Order of two Bloch levels at X in a tetragonal lattice with space group P4₃22

A particle in the infinite continuum has H = −∇² + V, with

V = −0.3 C₁ + 0.3 C₂
C₁ = sin x sin z + sin y cos z
C₂ = cos x sin y cos z + sin x cos y sin z

The coordinates are the phases bᵢ·r of the cell's reciprocal basis, so ∇² = ∂x² + ∂y² + 1.5∂z², with energies in units of ħ²b₁²/2m. Reciprocal vectors G = (h, j, l) have integer entries, and |G|² = h² + j² + 1.5l².

At Bloch vector k = (1/2, 0, 0), sector A is odd under (x, y, z) → (−x, −y, z + π) and (−x, y, −z). Sector B is even under (−x, −y, z + π) and (−x, y, −z). Bound their lowest levels, E_A and E_B, and Δ = E_B − E_A.

Bounds are rounded outwards (lower ones down, upper ones up). Percentages and bounds on Δ come from the printed numbers.

Term by term V ≥ −(0.3×2 + 0.3×2) = −1.2, and subdividing the cell proves V ≥ v = −0.601.

Sector A has symmetrized waves of kinetic energy 0.25, 1.25, 1.75, …, of which 18 are needed.

function | kinetic energy t | mean square
f₁ = sin(x/2) | 0.25 | 1/2
f₂ = cos(x/2) sin z | 1.75 | 1/4
f₃ = sin(3x/2) | 2.25 | 1/2
f₄ = sin(x/2) sin y cos z | 2.75 | 1/8
f₅ = cos(x/2) cos y sin z | 2.75 | 1/8
f₆ = cos(3x/2) sin z | 3.75 | 1/4
f₇ = sin(x/2) cos 2y | 4.25 | 1/4
f₈ = sin(3x/2) sin y cos z | 4.75 | 1/8
f₉ = cos(3x/2) cos y sin z | 4.75 | 1/8
f₁₀ = sin(3x/2) cos 2y | 6.25 | 1/4
f₁₁ = sin(x/2) cos 2z | 6.25 | 1/4
f₁₂ = cos(x/2) sin y sin 2z | 7.25 | 1/8
f₁₃ = sin(3x/2) cos 2z | 8.25 | 1/4
f₁₄ = cos(3x/2) sin y sin 2z | 9.25 | 1/8
f₁₅ = cos(x/2) sin 2y sin 2z | 10.25 | 1/8
f₁₆ = sin(x/2) cos 2y cos 2z | 10.25 | 1/8
f₁₇ = cos(3x/2) sin 2y sin 2z | 12.25 | 1/8
f₁₈ = sin(3x/2) cos 2y cos 2z | 12.25 | 1/8

C₁f₁ = (1/2) f₂ + f₄ − (1/2) f₆
C₂f₁ = −(1/2) f₄ + (1/2) f₅ + (1/2) f₈ − (1/2) f₉
Vf₁ = −0.15 f₂ − 0.45 f₄ + 0.15 f₅ + 0.15 f₆ + 0.15 f₈ − 0.15 f₉
C₁f₄ = (1/4) f₁ − (1/4) f₇ + (1/4) f₁₁ + (1/4) f₁₂ − (1/4) f₁₄ − (1/4) f₁₆
C₂f₄ = −(1/8) f₁ + (1/8) f₃ + (1/8) f₇ − (1/8) f₁₀ − (1/8) f₁₁ + (1/8) f₁₃ + (1/8) f₁₅ + (1/8) f₁₆ − (1/8) f₁₇ − (1/8) f₁₈
Vf₄ = −0.1125 f₁ + 0.0375 f₃ + 0.1125 f₇ − 0.0375 f₁₀ − 0.1125 f₁₁ − 0.075 f₁₂ + 0.0375 f₁₃ + 0.075 f₁₄ + 0.0375 f₁₅ + 0.1125 f₁₆ − 0.0375 f₁₇ − 0.0375 f₁₈

So f₁ has energy θ = 0.25, and squared couplings (after normalization) w₂ = 0.15²/2 = 0.01125, w₄ = 0.45²/4 = 0.050625, w₅ = 0.15²/4 = 0.005625, w₆ = 0.15²/2 = 0.01125, w₈ = 0.15²/4 = 0.005625 and w₉ = 0.15²/4 = 0.005625. Orthogonal to f₁ and f₄, H ≥ t + v ≥ 1.25 − 0.601 = 0.649. So E = 0.2083 is a lower bound if the Schur complement of H − E on f₁ and f₄ is nonnegative. Each other function lowers that by at most the product of its couplings over t + v − E, which leaves 1/2 × [[a, b], [b, c]], with
a = 0.0417 − 0.01125/0.9407 − 0.005625/1.9407 − 0.01125/2.9407 − 0.01125/3.9407 ≥ 0.02016
c = 0.635425 − (9/6400)/1.4407 − (81/12800)/3.4407 − (9/1280)/5.4407 − (9/6400)/6.4407 − (9/12800)/7.4407 − (9/6400)/8.4407 − (9/2560)/9.4407 − (9/12800)/11.4407 ≥ 0.6304
b = −0.1125
As a > 0 and ac ≥ b², E_A ≥ 0.2083. From above, f₁ + u f₄ has energy (0.25 − 0.225 u + 0.6875 u²)/(1 + 0.25 u²), and u = 0.18 gives E_A ≤ 0.2300.

Sector B starts at t = 0.25, 1.25, 1.75, …, of which 16 are needed.

function | t | mean square
g₁ = cos(x/2) | 0.25 | 1/2
g₂ = cos(x/2) cos y | 1.25 | 1/4
g₃ = sin(x/2) sin z | 1.75 | 1/4
g₄ = cos(3x/2) | 2.25 | 1/2
g₅ = sin(x/2) cos y sin z | 2.75 | 1/8
g₆ = cos(x/2) sin y cos z | 2.75 | 1/8
g₇ = cos(3x/2) cos y | 3.25 | 1/4
g₈ = sin(3x/2) sin z | 3.75 | 1/4
g₉ = sin(3x/2) cos y sin z | 4.75 | 1/8
g₁₀ = cos(3x/2) sin y cos z | 4.75 | 1/8
g₁₁ = cos(x/2) cos 2z | 6.25 | 1/4
g₁₂ = cos(x/2) cos y cos 2z | 7.25 | 1/8
g₁₃ = sin(x/2) sin y sin 2z | 7.25 | 1/8
g₁₄ = cos(3x/2) cos 2z | 8.25 | 1/4
g₁₅ = cos(3x/2) cos y cos 2z | 9.25 | 1/8
g₁₆ = sin(3x/2) sin y sin 2z | 9.25 | 1/8

C₁g₁ = (1/2) g₃ + g₆ + (1/2) g₈
C₂g₁ = (1/2) g₅ + (1/2) g₆ + (1/2) g₉ + (1/2) g₁₀
Vg₁ = −0.15 g₃ + 0.15 g₅ − 0.15 g₆ − 0.15 g₈ + 0.15 g₉ + 0.15 g₁₀
C₁g₃ = (1/4) g₁ − (1/4) g₄ − (1/4) g₁₁ + (1/2) g₁₃ + (1/4) g₁₄
C₂g₃ = (1/4) g₂ − (1/4) g₇ − (1/4) g₁₂ − (1/4) g₁₃ + (1/4) g₁₅ + (1/4) g₁₆
Vg₃ = −0.075 g₁ + 0.075 g₂ + 0.075 g₄ − 0.075 g₇ + 0.075 g₁₁ − 0.075 g₁₂ − 0.225 g₁₃ − 0.075 g₁₄ + 0.075 g₁₅ + 0.075 g₁₆

Here θ = 0.25, and w₃ = 0.15²/2 = 0.01125, w₅ = 0.15²/4 = 0.005625, w₆ = 0.15²/4 = 0.005625, w₈ = 0.15²/2 = 0.01125, w₉ = 0.15²/4 = 0.005625 and w₁₀ = 0.15²/4 = 0.005625. Keeping g₁ and g₃, with E = 0.2298 below 1.25 − 0.601:
a = 0.0202 − 0.01125/1.9192 − 0.01125/2.9192 − 0.01125/3.9192 ≥ 0.00761
c = 0.7601 − 0.0028125/0.4192 − 0.005625/1.4192 − 0.0028125/2.4192 − 0.0028125/5.4192 − 0.0140625/6.4192 − 0.0028125/7.4192 − 0.0028125/8.4192 ≥ 0.74484
b = −0.075
As a > 0 and ac ≥ b², E_B ≥ 0.2298. From above, g₁ + u g₃ has energy (0.25 − 0.15 u + 0.875 u²)/(1 + 0.5 u²), and u = 0.1 gives E_B ≤ 0.2426.

So far −0.0002 ≤ Δ ≤ 0.0343, which leaves the order open. Now let P project on a sector's n functions of least kinetic energy, listed above or not. Ritz's upper bound ignores the rest. Schur's lower bound keeps the couplings to them, but lowers V to −0.601 among them. Aronszajn's lowers W = V + 0.601 ≥ 0 to WP(PWP)⁻¹PW, and also bounds the second level, which Temple's inequality needs.

sector | n | Ritz (upper) | Schur | Aronszajn | Temple | (upper − best lower)/splitting | time
A | 1 | 0.250 | 0.202 | 0.205 | 0.024 | 256% | 3 ms
A | 3 | 0.243 | 0.206 | 0.209 | 0.161 | 193% | 3 ms
A | 7 | 0.2204 | 0.2134 | 0.2136 | 0.1970 | 39% | 3 ms
A | 16 | 0.21460 | 0.21448 | 0.21449 | 0.21374 | 0.63% | 3 ms
A | 36 | 0.2145036 | 0.2144967 | 0.2144968 | 0.2144247 | 0.039% | 7 ms
A | 80 | 0.21449713 | 0.21449712 | 0.21449712 | 0.21449695 | 5.7×10⁻⁵% | 12 ms
B | 1 | 0.250 | 0.225 | 0.226 | 0.137 | 136% | 4 ms
B | 3 | 0.243 | 0.229 | 0.230 | 0.207 | 74% | 4 ms
B | 7 | 0.2380 | 0.2310 | 0.2311 | 0.2144 | 39% | 4 ms
B | 16 | 0.232138 | 0.232080 | 0.232081 | 0.231724 | 0.32% | 4 ms
B | 36 | 0.2320888 | 0.2320845 | 0.2320846 | 0.2320389 | 0.024% | 7 ms
B | 80 | 0.23208478 | 0.23208477 | 0.23208477 | 0.23208474 | 5.7×10⁻⁵% | 14 ms

Hence 0.01758764 ≤ Δ ≤ 0.01758766, and A is lower. Among all the levels at this k (uncertified), E_A is band 1 and E_B is band 2.

First-order perturbation theory gives Δ = 0, missing the splitting. Second order gives 0.25 − 0.01125/1.5 − 0.05625/2.5 − 0.01125/3.5 − 0.01125/4.5 ≈ 0.214286 for A, which is provably too low, by about 1.2% of |Δ|. For B it gives 0.25 − 0.01125/1.5 − 0.01125/2.5 − 0.01125/3.5 − 0.01125/4.5 ≈ 0.232286, which is provably too high, by about 1.1% of |Δ|.

Against E_A ≈ 0.21450, at n = 7 the Ritz value, 0.22032, is 0.00582 too high and the Schur bound, 0.21348, is 0.00102 too low. The omitted part of the state has mean kinetic energy 4.2 and mean potential −0.03 (uncertified), where the bound assumes −0.601. Giving every omitted function the least of their kinetic energies, 3.75, makes the Schur bound 0.21235, which multiplies its error by 2.1. Using the floor −1.2 instead makes the Schur bound 0.21196, which multiplies its error by 2.5.